Ground-state bootstrap of an anharmonic well in a magnetic field

A spinless particle of unit mass and charge moves in ℝ², with ħ = 1, in a uniform field B = 2 across the plane. H = ½(p − A)² + V, with A = ½B(−y, x) and
  V = 0.5x² − y² + 0.25y⁴ − 0.5x.
Bound the ground energy E₀ on both sides.

Bounds, including those on V and trial energies, are rounded outwards (lower ones down, upper ones up). Widths, growth factors and percentages come from the printed numbers, and keep two significant digits.

Expanded,
  H = 0.5p_x² + 0.5p_y² − xp_y + yp_x + 0.25y⁴ + x² − 0.5y² − 0.5x.
Means are averaged over the symmetry y → −y with complex conjugation. The equations of motion are
  i[H, x] = p_x + y
  i[H, y] = p_y − x
  i[H, p_x] = p_y − 2x + 0.5
  i[H, p_y] = −p_x − y³ + y
and stationarity gives
  O = y: ⟨p_y⟩ − ⟨x⟩ = 0
  O = p_x: ⟨p_y⟩ − 2⟨x⟩ + 0.5 = 0
  O = xy: ⟨xp_y⟩ + ⟨yp_x⟩ − ⟨x²⟩ + ⟨y²⟩ = 0
  O = xp_x: ⟨p_x²⟩ + ⟨xp_y⟩ + ⟨yp_x⟩ − 2⟨x²⟩ + 0.5⟨x⟩ = 0
  O = yp_y: ⟨p_y²⟩ − ⟨xp_y⟩ − ⟨yp_x⟩ − ⟨y⁴⟩ + ⟨y²⟩ = 0
No operator lowers the ground energy, so ⟨O†[H, O]⟩ ≥ 0:
  O = x − iy: −⟨xp_y⟩ + ⟨yp_x⟩ + ⟨x²⟩ + ⟨y²⟩ + 1 ≥ 0
  O = p_x + ip_y: −⟨p_x²⟩ − ⟨p_y²⟩ − ⟨y³p_x⟩ + 2⟨xp_y⟩ + ⟨yp_x⟩ − 0.5⟨p_y⟩ + 1.5⟨y²⟩ + 0.5 ≥ 0
  O = p_x − ip_y: ⟨p_x²⟩ + ⟨p_y²⟩ + ⟨y³p_x⟩ − 2⟨xp_y⟩ − ⟨yp_x⟩ + 0.5⟨p_y⟩ + 1.5⟨y²⟩ + 0.5 ≥ 0
  O = p_x − ix: −⟨p_x²⟩ + ⟨xp_y⟩ − ⟨yp_x⟩ − 2⟨x²⟩ + 0.5⟨x⟩ + 1.5 ≥ 0
  O = p_y − iy: −⟨p_y²⟩ + ⟨xp_y⟩ − ⟨yp_x⟩ − ⟨y⁴⟩ + 2.5⟨y²⟩ ≥ 0

The lowest Landau level and V ≥ −1.126, which a sum of squares proves, give E₀ ≥ −0.126. With mixed moments, H equals −0.04 + v†Gv, where the positive pivots of G's Gaussian elimination show that it is a sum of squares:
  v = (p_y, ip_x, y², x, iy, 1), G = [0.5, −0.434, 0, −0.5, −0.465, 0; −0.434, 0.5, 0, 0.678, 0.5, −0.122; 0, 0, 0.25, 0, 0, −0.505; −0.5, 0.678, 0, 1, 0.656, −0.25; −0.465, 0.5, 0, 0.656, 0.51, −0.096; 0, −0.122, −0.505, −0.25, −0.096, 1.183], pivots ≈ 0.50, 0.12, 0.25, 0.017, 0.0022, 0.038
So E₀ ≥ −0.04.

By themselves, squares O†O with O above weight 2 add nothing, since their leading terms can't cancel. They count in the rows that impose both ⟨O†O⟩ ≥ 0 and ⟨O†[H, O]⟩ ≥ 0. The weights are 1 for y and 2 for x and each momentum. The table has the least and greatest ⟨H⟩ that the constraints allow, for all O up to a weight, from exactly checked semidefinite duals. The width between them is relative to E₀ − min V ≈ 1.68.

constraints | free moments | lower | upper | width | seconds
squares only | 11 | 0.006 | none | — | 0.02
both, weight 2 | 5 | 0.006 | 0.72 | 0.43 | 0.02
both, weight 3 | 11 | 0.461 | 0.72 | 0.15 | 0.05
both, weight 4 | 19 | 0.5504 | 0.593 | 0.025 | 0.09
both, weight 5 | 34 | 0.55281 | 0.569 | 0.0096 | 0.3
both, weight 6 | 46 | 0.55321105 | 0.5532193 | 4.9×10⁻⁶ | 1
both, weight 7 | 74 | 0.55321183 | 0.55321191 | 4.8×10⁻⁸ | 7

A trial state with 46 oscillator states a mode gives E₀ ≤ 0.55321186. With constraints left out at weight 5, each bound's distance from the opposite end of the best interval, [0.55321183, 0.55321186], grows by the factor in brackets:

restriction | lower | upper
momenta appear in no product | 0.37 (×460) | 0.72 (×11)
no product of two momenta | 0.5443 (×22) | 0.589 (×2.3)
no O above weight 2 mixes variables | 0.534 (×48) | 0.614 (×3.9)
⟨O†[H, O]⟩ ≥ 0 only to weight 4, stationarity kept | 0.5504 (×7.0) | 0.593 (×2.5)
⟨O†O⟩ only to weight 4 | 0.5513 (×4.8) | 0.572 (×1.2)

With ⟨H⟩ at most the trial state's energy, the constraints bound other means, beside uncertified values.

mean of | certified at weight 5 | an optimum with squares only
L = xp_y − yp_x | [1.179, 1.208] | 1.64
x² + y² | [1.910, 1.933] | 2.51
x | [0.49999, 0.50001] | 0.50
x² − y² | [−0.787, −0.774] | −1.52
(x² + y²)² | [5.604, 5.695] | not fixed

The trial states (x + iy)ᵐ exp(−(x² + y²)/4v) have energies
  m = 0: 0.25/v + 0.5v + 0.75v² ≤ 0.933 at v = 0.46
  m = 1: 0.5/v − 1 + v + 2.25v² ≤ 1.008 at v = 0.42
At B = 0, weight 5 and a trial state put the ground energy in [0.075462, 0.075479], so the diamagnetic shift is in [0.4777328, 0.4777499]. Keeping the zero-field state adds B²⟨x² + y²⟩/8 ≈ 0.979, which is 100% above the shift's upper bound. In other fields, at weight 5:

B | E₀ | ⟨xp_y − yp_x⟩
1 | [0.22397, 0.22494] | [0.3943, 0.3984]
3 | [0.928, 0.941] | [2.23, 2.48]
4 | [1.331, 1.351] | [3.32, 3.57]